Energy bounds for the spin-½ Heisenberg chain with period-doubling bonds

An infinite chain has spins Sₙ of length ½ (ħ = 1). A bond of type A adds Sₙ·Sₙ₊₁ to H, and one of type B adds 0.25 Sₙ·Sₙ₊₁. The letters are those of the infinite word that A → AB, B → AA generates. Bound the ground-state energy per site, e.

Bounds are rounded outwards (lower ones down, upper ones up). Gaps come from the printed bounds.

The word begins ABAAABABABAAABAAABAAABAB. The letter counts transform by [[1, 2], [1, 0]], with leading eigenvalue 2, so A and B have frequencies 2/3 and 1/3. Counting longer words in the substituted ones gives theirs likewise. Share each term equally among the windows of three spins that hold it. H is the sum of the windows' operators, so e is at least the mean of their lowest levels.

bonds | frequency | operator | lowest level
AA | 1/3 | 0.5 S₁·S₂ + 0.5 S₂·S₃ | −0.5
AB | 1/3 | 0.5 S₁·S₂ + 0.125 S₂·S₃ | −(5 + 2√13)/32 ≈ −0.3816
BA | 1/3 | 0.125 S₁·S₂ + 0.5 S₂·S₃ | −(5 + 2√13)/32 ≈ −0.3816

So e ≥ −0.4211.

On four spins equal shares give −0.4282. Shares may depend on the word, if they still add up along the chain. These optimized and rounded ones do better:

bonds | frequency | operator | lowest level
AAA | 1/6 | 0.3 S₁·S₂ + 0.4 S₂·S₃ + 0.3 S₃·S₄ | −(5 + 2√7)/20 ≈ −0.51458
AAB | 1/6 | 0.3 S₁·S₂ + 0.7 S₂·S₃ + 0.15 S₃·S₄ | −(23 + 2√151)/80 ≈ −0.59471
ABA | 1/3 | 0 | 0
BAA | 1/6 | 0.1 S₁·S₂ + 0.7 S₂·S₃ + 0.3 S₃·S₄ | −(11 + 2√37)/40 ≈ −0.57914
BAB | 1/6 | 0.1 S₁·S₂ + S₂·S₃ + 0.15 S₃·S₄ | −(5 + 2√13)/16 ≈ −0.76319

So e ≥ −0.4087.

On five spins equal shares give −0.4094. These optimized and rounded ones do better:

bonds | frequency | operator | lowest level
AAAB | 1/6 | 0.26 S₁·S₂ + 0.48 S₂·S₃ + 0.7 S₃·S₄ + 0.11 S₄·S₅ | −0.7811
AABA | 1/6 | 0.02 S₁·S₂ + 0.04 S₂·S₃ + 0.02 S₃·S₄ | −0.04
ABAA | 1/6 | 0.04 S₃·S₄ + 0.02 S₄·S₅ | −(3 + 2√3)/200 ≈ −0.0323
ABAB | 1/6 | 0.06 S₂·S₃ + 0.5 S₃·S₄ + 0.07 S₄·S₅ | −0.3822
BAAA | 1/6 | 0.12 S₁·S₂ + 0.7 S₂·S₃ + 0.48 S₃·S₄ + 0.26 S₄·S₅ | −0.7822
BABA | 1/6 | 0.06 S₁·S₂ + 0.5 S₂·S₃ + 0.06 S₃·S₄ | −0.3811

So e ≥ −0.3999.

From above, cut the chain into blocks in symmetrized ground states, so that cut bonds average to zero. For example, open blocks have ground energies −0.750 for A, −0.188 for B, −1.616 for AAA, −1.135 for AAB, −1.506 for ABA and −0.808 for BAB. Optimized cuts give e ≤ −0.37499 for blocks of up to 2 spins, −0.3948 for 4, −0.3952 for 6, −0.3957 for 8, −0.3957 for 10, −0.39600 for 12 and −0.39606 for 14. With up to six, the main blocks are ABAAA (38% of the spins), AAABA (37%) and AAA (17%). After 10 substitutions A and B become blocks of 1024 and 1024 spins that tile the chain with the frequencies of A and B. On them, matrix-product states of bond dimension 16 have energies of at most −406.05 and −406.05, so the mean energy over the mean length gives e ≤ −0.39653.

In the optimized lower bounds below, each window may pass to the next any operator on their common spins, which can beat the shares printed above. A gap is the distance to −0.39653, as a fraction of |e| ≈ 0.39653.

spins | words | equal shares | gap | optimized | gap | time
3 | 3 | −0.4211 | 6.2% | −0.4211 | 6.2% | 0.1 s
4 | 5 | −0.4282 | 8.0% | −0.4085 | 3.0% | 0.2 s
5 | 6 | −0.4094 | 3.2% | −0.3980 | 0.37% | 0.5 s
6 | 8 | −0.410 | 3.4% | −0.3978 | 0.32% | 0.8 s
7 | 10 | −0.4052 | 2.2% | −0.39690 | 0.093% | 1 s
8 | 11 | −0.4045 | 2.0% | −0.39689 | 0.091% | 5 s

Hence −0.39689 ≤ e ≤ −0.39653. The lower bound comes from the optimized windows of eight spins in this table, by a separate certificate that is not printed.